Error bounds on the N1–C2 π bond order in imidazol-2-one

Imidazol-2-one, C₃H₄N₂O, is the planar ring NH–C(O)–NH–CH–CH, numbered 1 to 5 in that order, with O6 on C2. The ring atoms lie on a circle in the yz plane, with z pointing from its centre to C2 and numbers increasing from +z towards +y, and outside bonds are radial. Its bonds, and their symmetric copies, are N1–C2 = 1.39, N3–C4 = 1.39, C4–C5 = 1.36, C2–O6 = 1.22, N–H = 1.01 and C–H = 1.09 Å. Ĥ is the Coulomb Hamiltonian of 8 π electrons (36 more are frozen) in 6 orbitals: π₁² π₂² π₃² π₄² of Hartree–Fock (RHF) in cc-pVDZ, and the 2 virtual π combinations closest to the STO-3G space. Its rounded integrals define a finite-basis problem, not the continuum one. Energies are in mEh, with totals counted from E(RHF) = −299.720 Eh. The Fock levels are π₁ −631 (26% on C2), π₂ −471 (52% on O6), π₃ −459 (45% each on N1 and N3), π₄ −296 (27% each on C4 and C5), π₅ 296 (45% each on C4 and C5) and π₆ 319 (59% on C2). Percentages are uncertified weights of orbitals on atoms and, below, of vectors in excitations i → a of the RHF determinant (only the largest are listed).

ψ is the lowest of 57 ¹A₁ states (in C₂v), and A is the N1–C2 π bond order, ½(u†v + v†u) summed over spin, for their atomic p_x orbitals u and v, averaged over its C₂v images. Operators are projected on these states. Atomic orbitals are the valence STO-3G functions, projected on the active orbitals and Löwdin-orthogonalized. Enclose ⟨A⟩ in ψ from the means E, a and standard deviations σ, Δ of Ĥ, A in trial states φ: the normalized Møller–Plesset wavefunctions through a given order. A sharp floor under the second level may be used. Bounds are rounded outwards. Widths are taken from the printed bounds; other table entries, intermediate steps and diagnostics use unrounded values.

As an exception, ratios quoted in the text come from the printed numbers. Bounds on sin θ are rounded up, and the worst-case cos θ down.

The one-electron matrix of A has the rounded eigenvalues −0.354, 0 (×4), 0.354. Filling the unrounded ones from either end with 4 pairs gives A₋ = −0.71 ≤ A ≤ A₊ = 0.71. Shell by shell, RHF gives 2×0.2464 (π₁) − 2×0.0663 (π₂) + 2×0.0553 (π₄) ≈ 0.471. The determinant's Δ² = 2×0.126² (π₂ → π₆) + 2×0.120² (π₄ → π₆) + 2×0.109² (π₁ → π₆) ≈ 0.290², and its σ² = 205² is 19% π₄² → π₅², 15% π₂² → π₆² and 11% π₂ π₄ → π₅². The second ¹A₁ level (84% π₄ → π₆), rounded down, is β = 327. A verified Cholesky factorization of Ĥ − β plus a rank-one term proves that only ψ lies below it (this step needs the whole matrix, and is not timed below).

Write ψ = φ cos θ + χ sin θ, with χ ⊥ φ. Any admixture of levels above β adds to the spread of φ's energy, so (Temple, Eckart) tan θ ≤ σ/(β − E), which for order 1 is 75.32/(327 + 37.8): at worst, sin θ = 0.2023 and cos θ = 0.9793. If B ⪰ 0 has mean b in φ, Cauchy–Schwarz gives ⟨B⟩ ≥ ⟨ψ|B|φ⟩²/b ≥ (b cos θ − Δ sin θ)²/b for a positive bracket (Weinhold). Here a = 0.466 and Δ = 0.2815. For B = A + 0.71 the bracket is 1.176×0.9793 − 0.2815×0.2023 = 1.095, so ⟨A⟩ ≥ −0.71 + 1.095²/1.176 ≈ 0.30. For B = 0.71 − A the bracket is 0.244×0.9793 − 0.2815×0.2023 = 0.182, so ⟨A⟩ ≤ 0.71 − 0.182²/0.244 ≈ 0.58.

The same steps for each trial state, with the milliseconds taken to find it, give:
φ | dimension | ms | E | σ | a | Δ | sin θ ≤ | lower | upper
RHF | 1 | <0.1 | 0.0 | 205 | 0.471 | 0.290 | 0.531 | −0.11 | A₊
order 1 | 25 | <0.1 | −37.8 | 75.3 | 0.466 | 0.282 | 0.203 | 0.30 | 0.58
order 2 | 57 | <0.1 | −43.4 | 32.0 | 0.462 | 0.279 | 0.0860 | 0.40 | 0.51
order 3 | 57 | <0.1 | −44.4 | 14.2 | 0.460 | 0.278 | 0.0381 | 0.437 | 0.481
order 4 | 57 | <0.1 | −44.5 | 6.45 | 0.459 | 0.277 | 0.0174 | 0.448 | 0.469
order 6 | 57 | 0.1 | −44.6 | 1.39 | 0.4574 | 0.277 | 0.00374 | 0.4553 | 0.4595
order 8 | 57 | 0.2 | −44.6 | 0.292 | 0.45711 | 0.277 | 0.000786 | 0.45667 | 0.45755

The RHF value, 0.470741, is first excluded by order 4, and order 8 proves that correlation in this space lowers ⟨A⟩ by 0.01319 to 0.01408. The width at order 8 is 6.4% of 0.0137, the distance from RHF's 0.4707 to the uncertified true 0.4570.

Diagonalization (uncertified) gives E₀ = −44.58 and ⟨A⟩ = 0.457023, and locates the slack. For some of the trial states, the table compares the bound on sin θ that an exact E₀ would allow with the true value, and then shows what the error χ is made of and how much it changes ⟨A⟩:
φ | E − E₀ | Eckart's √((E − E₀)/(β − E₀)) | true sin θ | χ | unsigned cosine of χ and (A − a)φ | linear term, sin 2θ ⟨χ, Aφ⟩ | ⟨A⟩ − a
order 1 | 6.8 | 0.14 | 0.094 | 78% doubles | 0.14 | −0.0073 | −0.0086
order 2 | 1.2 | 0.058 | 0.041 | 66% doubles | 0.22 | −0.0051 | −0.0053
order 3 | 0.23 | 0.025 | 0.018 | 56% doubles | 0.29 | −0.0028 | −0.0029
order 4 | 0.044 | 0.011 | 0.0078 | 45% doubles | 0.34 | −0.0015 | −0.0015
order 6 | 0.0019 | 0.0023 | 0.0016 | 31% singles | 0.44 | −0.00039 | −0.00039

At order 2, the bound on sin θ is 2.1 times the truth: it allows for an error only 372 above E₀, while the root-mean-square excitation is 781. For order 2, (A − a)φ is 91% singles and χ mainly doubles, and taking the two as parallel overstates the linear term 4.5-fold.

With order 8's sin θ ≤ 0.000786, the same quantity at some other places (* averaged over equivalent places) is bounded too:
place | range | RHF | a | Δ | lower | upper
N3–C4* | [−1, 1] | 0.3532 | 0.3464 | 0.321 | 0.3459 | 0.3470
C4–C5 | [−1, 1] | 0.8833 | 0.8262 | 0.386 | 0.8255 | 0.8269
C2–O6 | [−1, 1] | 0.7035 | 0.7005 | 0.377 | 0.6999 | 0.7011

This proves the order N3–C4 < N1–C2 < C2–O6 < C4–C5.